Bounds on ground-state correlations in the attractive Hubbard model on the triangular tube at n = 1

Spin-½ electrons move on an infinite one-dimensional lattice with sites A, B and C in each cell. Each cell's bonds, with the far end's cell offset in brackets, are of two types:
  α (legs): A–A(1), B–B(1), C–C(1), with t = 1
  β (rungs): A–B, A–C, B–C, with t = 2
Each site has four bonds.

  H = −Σ_bonds t T_ij + Σ_sites U d_i,

with T_ij = Σ_σ (c†_iσ c_jσ + h.c.), n_i = n_i↑ + n_i↓ and d_i = n_i↑ n_i↓. Here U = −8. There is n = 1 electron per site, and e is the ground-state energy per site. What can be proved about ⟨d(A0)⟩ and ⟨S(A0)·S(B0)⟩, with S_i the spin at i, and about other local means, in any ground state averaged over the translations and point symmetries of H? Sites are named by position, so B1 is site B of cell 1.

Bounds and proved ranges are rounded outwards (lower ends down, upper ends up), and a tiny safety margin can shift even round values. Percentages and ratios come from the printed numbers.

Averaging also over spin rotations changes none of the means bounded here. The state's expectation values (moments) have the given density, and obey four more kinds of constraint. Minimizing and maximizing a mean over all symmetric moments that do so is a semidefinite program, whose dual certifies the range.

Positivity: ⟨O†O⟩ ≥ 0 for every O on one bond, and for all linear combinations of the following. Operators are taken from windows: those of radius 0 to 3, counted in bonds, around the sites A0 A1 hold 2, 8, 14 and 20 sites. The largest supplies c_i; b_i. That of radius 1 supplies S_i; {n_i, n_i²}; c_i c_i; c†_i c_j; c_i c_j; ñ_i c_j; S_i c_j; c†_i c_j c_j; S_i S_j; S_i c_l. Here a pair i, j is a bond; l is two bonds from i; ñ_i = n_i − 1; b_iσ = (2n_i,−σ − 1)c_iσ. Adjoints and all spin components are included. These involve 798 moments and give e ≥ −5.3069.

Energy: a ground state lies below every trial state. Uncorrelated sites, filled at random so as to minimize just the on-site terms, have energy −4. A BCS state (on-site pair amplitudes up to 0.38) gives e ≤ −5.0906. Matrix-product states of bond dimension 16, 40 and 100 give e ≤ −5.1895, −5.2173 and −5.2229. So the moments' energy is held below −5.2229.

Stationarity: ⟨[H, O]⟩ = 0 for every number-conserving O. A search among O of low degree gave 15 independent equations with no new moments, raising the bound to −5.3041. Examples follow. We write P_ij = c†_i↑ c†_i↓ c_j↓ c_j↑ + h.c., X_ij = Σ_σ (c†_iσ c_jσ + h.c.) n_i,−σ, Y_ij = Σ_σ (c†_iσ c_jσ + h.c.)(n_i,−σ − n_j,−σ)², S_ij = ½ c†_i σ c_j + h.c. (σ being the Pauli matrices) and R_kij = c†_k↑ c†_k↓ (c_i↓ c_j↑ + c_j↓ c_i↑) + h.c.
O = Σ_σ n_i,−σ c†_iσ c_jσ − h.c., with i = B0, j = A0, gives after merging equivalent terms
  8⟨d(A0)⟩ − 2⟨n(A0) n(B0)⟩ + 8⟨S(A0)·S(B0)⟩ + 4⟨P(A0,B0)⟩ + 2⟨X(A0,B0)⟩ − 4⟨Y(A0,B0)⟩ + 2⟨X(A0,B1)⟩ − ⟨n(A0) T(B0,C0)⟩ + 4⟨S(A0)·S(B0,C0)⟩ + 2⟨R(A0,B0,C0)⟩ − ⟨n(B0) T(A0,B1)⟩ + 4⟨S(B0)·S(A0,B1)⟩ + 2⟨R(B0,A0,B1)⟩ = 0.
From the best trial state's unrounded means these terms are about 3.210, −1.575, −0.434, 1.713, 0.725, −2.794, −0.211, −0.631, −0.452, 0.267, 0.251, −0.168 and 0.101, with sum 0.002. Without stationarity, the moments found at the lowest and highest ⟨d(A0)⟩ make it −1.09 and 1.60.
O = Σ_σ n_i,−σ c†_iσ c_jσ − h.c., with i = A2, j = A1, gives after merging equivalent terms
  4⟨d(A1)⟩ − ⟨n(A1) n(A2)⟩ + 4⟨S(A1)·S(A2)⟩ + 2⟨P(A1,A2)⟩ − 4⟨Y(A1,A2)⟩ + 4⟨X(A1,B2)⟩ + ⟨X(A0,A2)⟩ − 2⟨n(A2) T(A1,B2)⟩ + 8⟨S(A2)·S(A1,B2)⟩ + 4⟨R(A2,A1,B2)⟩ − 0.5⟨n(A2) T(A1,A3)⟩ + 2⟨S(A2)·S(A1,A3)⟩ + ⟨R(A2,A1,A3)⟩ = 0.
From the best trial state's unrounded means these terms are about 1.60, −0.94, −0.04, 0.48, −1.04, −0.42, 0.03, 0.50, −0.34, 0.20, −0.02, −0.04 and 0.04, with sum 0.01. Without stationarity, the moments found at the lowest and highest ⟨d(A0)⟩ make it −0.58 and 0.67.

Stability: the state is a ground state of H − μN for some chemical potential μ, so ⟨O†[H − μN, O]⟩ ≥ 0. This is imposed for linear combinations of one-site operators from the window of radius 1. Since μ is unknown, they have to conserve N. For Hermitian O it is the sum rule ⟨[O, [H, O]]⟩ ≥ 0:
  O = d(A0) gives 4⟨X(A0,B0)⟩ + 2⟨X(A0,A1)⟩ ≥ 0;
  O = n(A0) gives 4⟨T(A0,B0)⟩ + 2⟨T(A0,A1)⟩ ≥ 0.

The table has the proved ranges as constraints are added, and then as some are weakened again.
constraints | ⟨d(A0)⟩ | ⟨S(A0)·S(B0)⟩ | seconds
single bonds and energy | 0.086 to 0.495 | −0.6207 to 0.0823 | <0.1
positivity and energy | 0.355 to 0.443 | −0.0806 to −0.0231 | 7
+ stationarity | 0.367 to 0.419 | −0.0686 to −0.0376 | 7
+ stability | 0.367 to 0.419 | −0.0686 to −0.0376 | 6
all four, with the mean-field ceiling −5.0906 | 0.338 to 0.432 | −0.0831 to −0.0233 | 6
no energy ceiling | 0.000 to 0.501 | −0.2547 to 0.2500 | 4
no energy ceiling and no stability | 0.000 to 0.501 | −0.2690 to 0.2500 | 4
For ⟨d(A0)⟩, stationarity narrows the range by 41%. With no ceiling it is 9.6 times as wide. For ⟨S(A0)·S(B0)⟩, stationarity narrows the range by 46%. With no ceiling it is 16 times as wide.

With all constraints, the proved ranges are these, beside uncertified values.
mean | bonds apart | proved range | best trial state | mean field
⟨d(A0)⟩ | 0 | 0.367 to 0.419 | 0.401 | 0.397
⟨T(A0,B0)⟩ | 1 | 0.706 to 0.885 | 0.831 | 0.788
⟨T(A0,A1)⟩ | 1 | 0.240 to 0.605 | 0.351 | 0.343
⟨T(A0,B1)⟩ | 2 | −0.253 to −0.074 | −0.141 | −0.101
⟨T(A0,A2)⟩ | 2 | −0.187 to 0.404 | 0.080 | 0.039
⟨S(A0)·S(B0)⟩ | 1 | −0.0686 to −0.0376 | −0.0543 | −0.0609
⟨S(A0)·S(A1)⟩ | 1 | −0.039 to 0.002 | −0.011 | −0.011
⟨S(A0)·S(B1)⟩ | 2 | −0.023 to 0.009 | −0.004 | −0.002
⟨S(A0)·S(A2)⟩ | 2 | −0.043 to 0.028 | −0.001 | −0.0002
⟨n(A0) n(B0)⟩ | 1 | 0.677 to 1.037 | 0.787 | 0.926
⟨n(A0) n(A1)⟩ | 1 | 0.504 to 1.338 | 0.937 | 0.986
⟨n(A0) n(A2)⟩ | 2 | 0.374 to 1.636 | 0.988 | 1.000
⟨n(A0) n(B1)⟩ | 2 | 0.673 to 1.334 | 0.965 | 1.001
⟨P(A0,B0)⟩ | 1 | 0.109 to 0.523 | 0.428 | 0.371
⟨P(A0,A1)⟩ | 1 | −0.186 to 0.461 | 0.238 | 0.308

The sign of the spin correlation is antiferromagnetic for ⟨S(A0)·S(B0)⟩, and left open for ⟨S(A0)·S(A1)⟩, ⟨S(A0)·S(B1)⟩ and ⟨S(A0)·S(A2)⟩. The ranges prove, for instance, ⟨T(A0,B0)⟩ > ⟨T(A0,A1)⟩. They exclude none of the mean-field values. The energy itself is known to 6.6% of the 1.2229 gained over the uncorrelated sites: −5.3041 ≤ e ≤ −5.2229.